Mean-field theory and entanglement in the Ising model in a tilted field on an open chain of three sites

Each site has a spin ½ with Pauli matrices X, Y, Z, and a string is a product of these. Is the lowest energy of a product of single-site states also a lower bound on the lowest eigenvalue E₀?
  (a) H = Z₁Z₂ + Z₂Z₃ − 2X₁ − 2X₂ − 2X₃ − Z₁ − Z₂ − Z₃
  (b) H = −2Z₁Z₂ − 2Z₂Z₃ − 4X₁ − 4X₂ − 4X₃ − Z₁ − Z₂ − Z₃
  (c) H = 4Z₁Z₂ + 4Z₂Z₃ − 5X₁ − 4X₂ − 5X₃ − Z₁ − Z₂ − Z₃

Bounds are rounded outwards (lower ones down, upper ones up). Percentages come from the rounded numbers as printed.

(a) Such a product, with Bloch vectors (xᵢ, yᵢ, zᵢ), has the energy E = z₁z₂ + z₂z₃ − 2x₁ − 2x₂ − 2x₃ − z₁ − z₂ − z₃. Each vector has length at most 1, so with one Lagrange multiplier for each site,
  L = (5/2)(x₁² + z₁²) + (5/2)(x₂² + z₂²) + (5/2)(x₃² + z₃²) ≤ 15/2,
and completing the squares gives
  2E + L + 478/85 = (1/10)(5x₁ − 4)² + (1/10)(5x₂ − 4)² + (1/10)(5x₃ − 4)² + (1/10)(5z₁ + 2z₂ − 2)² + (1/10)(2z₂ + 5z₃ − 2)² + (1/170)(17z₂ − 2)².
So every product of single-site states, and every mixture of them, has E ≥ −(15/2 + 478/85)/2 = −2231/340 ≥ −6.5618.

Now allow entanglement, and take the state (unnormalized, with Z = 1 on ↑):
  6|↑↑↑⟩ + 5|↑↑↓⟩ + 7|↑↓↑⟩ + 4|↑↓↓⟩ + 5|↓↑↑⟩ + 4|↓↑↓⟩ + 4|↓↓↑⟩ + 2|↓↓↓⟩ on sites 1, 2 and 3, with ⟨X₁⟩ = ⟨X₃⟩ = 172/187, ⟨Z₁⟩ = ⟨Z₃⟩ = 65/187, ⟨X₂⟩ = 180/187, ⟨Z₂⟩ = 1/11, ⟨Z₁Z₂⟩ = ⟨Z₂Z₃⟩ = −25/187
This gives ⟨H⟩ = −25/187 − 25/187 − 2·(172/187) − 2·(180/187) − 2·(172/187) − 65/187 − 1/11 − 65/187 = −1245/187 ≤ −6.6577. That is 1.5% deeper than the bound on products. So mean-field theory gives no lower bound, and every ground state is entangled.

On any set of mutually anticommuting strings P, Σ⟨P⟩² ≤ 1, because the operator Σ⟨P⟩P has the mean Σ⟨P⟩² and squares to that same number. These inequalities can be added with weights. The weighted sets
  3 × {X₁, Z₁}
  3 × {X₂, Z₂}
  2 × {Z₁Z₂, X₁}
  1 × {Z₁Z₂, X₂}
  3 × {X₃, Z₃}
  1 × {Z₂Z₃, X₂}
  2 × {Z₂Z₃, X₃}
add up to 3⟨Z₁Z₂⟩² + 3⟨Z₂Z₃⟩² + 5⟨X₁⟩² + 5⟨X₂⟩² + 5⟨X₃⟩² + 3⟨Z₁⟩² + 3⟨Z₂⟩² + 3⟨Z₃⟩² ≤ 15. By Cauchy–Schwarz, with each squared coupling divided by its coefficient in that sum,
  ⟨H⟩² ≤ 15·(1/3 + 1/3 + 4/5 + 4/5 + 4/5 + 1/3 + 1/3 + 1/3) = 61,
so all states have ⟨H⟩ ≥ −√61 ≥ −7.8103.

Hence −7.8103 ≤ E₀ ≤ −6.6577, a gap of 17% of the trial energy's depth below the spectrum's mean (at 0). Numerically (uncertified) E₀ ≈ −6.6717, so the lower bound has 99% of the slack.

(b) Here E = −2z₁z₂ − 2z₂z₃ − 4x₁ − 4x₂ − 4x₃ − z₁ − z₂ − z₃. With
  L = 5(x₁² + z₁²) + 5(x₂² + z₂²) + 5(x₃² + z₃²) ≤ 15,
we have
  2E + L + 931/85 = (1/5)(5x₁ − 4)² + (1/5)(5x₂ − 4)² + (1/5)(5x₃ − 4)² + (1/5)(5z₁ − 2z₂ − 1)² + (1/5)(−2z₂ + 5z₃ − 1)² + (1/85)(17z₂ − 9)².
So every product of single-site states has E ≥ −(15 + 931/85)/2 = −1103/85 ≥ −12.9765.

Now allow entanglement, and take the state:
  5|↑↑↑⟩ + 3|↑↑↓⟩ + 2|↑↓↑⟩ + 2|↑↓↓⟩ + 3|↓↑↑⟩ + 2|↓↑↓⟩ + 2|↓↓↑⟩ + 2|↓↓↓⟩ on sites 1, 2 and 3, with ⟨X₁⟩ = ⟨X₃⟩ = 58/63, ⟨Z₁⟩ = ⟨Z₃⟩ = ⟨Z₁Z₂⟩ = ⟨Z₂Z₃⟩ = 1/3, ⟨X₂⟩ = 52/63, ⟨Z₂⟩ = 31/63
This gives ⟨H⟩ = −2·(1/3) − 2·(1/3) − 4·(58/63) − 4·(52/63) − 4·(58/63) − 1/3 − 31/63 − 1/3 = −829/63 ≤ −13.1587. That is 1.4% deeper than the bound on products, so the ground state is entangled.

The weighted sets
  3 × {X₁, Z₁}
  3 × {X₂, Z₂}
  4 × {Z₁Z₂, X₁}
  2 × {Z₁Z₂, X₂}
  3 × {X₃, Z₃}
  2 × {Z₂Z₃, X₂}
  4 × {Z₂Z₃, X₃}
add up to 6⟨Z₁Z₂⟩² + 6⟨Z₂Z₃⟩² + 7⟨X₁⟩² + 7⟨X₂⟩² + 7⟨X₃⟩² + 3⟨Z₁⟩² + 3⟨Z₂⟩² + 3⟨Z₃⟩² ≤ 21. By Cauchy–Schwarz,
  ⟨H⟩² ≤ 21·(4/6 + 4/6 + 16/7 + 16/7 + 16/7 + 1/3 + 1/3 + 1/3) = 193,
so all states have ⟨H⟩ ≥ −√193 ≥ −13.8925.

Hence −13.8925 ≤ E₀ ≤ −13.1587, a gap of 5.6% of the trial energy's depth below the spectrum's mean (at 0). Numerically E₀ ≈ −13.2021, so the lower bound has 94% of the slack.

(c) Here E = 4z₁z₂ + 4z₂z₃ − 5x₁ − 4x₂ − 5x₃ − z₁ − z₂ − z₃. With
  L = 7(x₁² + z₁²) + 6(x₂² + z₂²) + 7(x₃² + z₃²) ≤ 20,
we have
  2E + L + 2123/210 = (2/3)(3x₂ − 2)² + (1/7)(7x₁ − 5)² + (1/7)(7x₃ − 5)² + (1/7)(7z₁ + 4z₂ − 1)² + (1/7)(4z₂ + 7z₃ − 1)² + (1/70)(10z₂ + 1)².
So every product of single-site states has E ≥ −(20 + 2123/210)/2 = −6323/420 ≥ −15.0548.

Now allow entanglement, and take the state:
  2|↑↑↑⟩ + 2|↑↑↓⟩ + 4|↑↓↑⟩ + 2|↑↓↓⟩ + 2|↓↑↑⟩ + 3|↓↑↓⟩ + 2|↓↓↑⟩ + |↓↓↓⟩ on sites 1, 2 and 3, with ⟨X₁⟩ = ⟨X₃⟩ = 20/23, ⟨Z₁⟩ = ⟨Z₃⟩ = 5/23, ⟨X₂⟩ = 19/23, ⟨Z₂⟩ = −2/23, ⟨Z₁Z₂⟩ = ⟨Z₂Z₃⟩ = −10/23
This gives ⟨H⟩ = 4·(−10/23) + 4·(−10/23) − 5·(20/23) − 4·(19/23) − 5·(20/23) − 5/23 + 2/23 − 5/23 = −364/23 ≤ −15.8260. That is 5.1% deeper than the bound on products, so the ground state is entangled.

The weighted sets
  1 × {X₁, Z₁}
  1 × {X₂, Z₂}
  3 × {Z₁Z₂, X₁}
  1 × {Z₁Z₂, X₂}
  1 × {X₃, Z₃}
  1 × {Z₂Z₃, X₂}
  3 × {Z₂Z₃, X₃}
add up to 4⟨Z₁Z₂⟩² + 4⟨Z₂Z₃⟩² + 4⟨X₁⟩² + 3⟨X₂⟩² + 4⟨X₃⟩² + ⟨Z₁⟩² + ⟨Z₂⟩² + ⟨Z₃⟩² ≤ 11. By Cauchy–Schwarz,
  ⟨H⟩² ≤ 11·(16/4 + 16/4 + 25/4 + 16/3 + 25/4 + 1 + 1 + 1) = 1903/6,
so all states have ⟨H⟩ ≥ −17.8092.

Hence −17.8092 ≤ E₀ ≤ −15.8260, a gap of 13% of the trial energy's depth below the spectrum's mean (at 0). Numerically E₀ ≈ −15.8956, so the lower bound has 96% of the slack.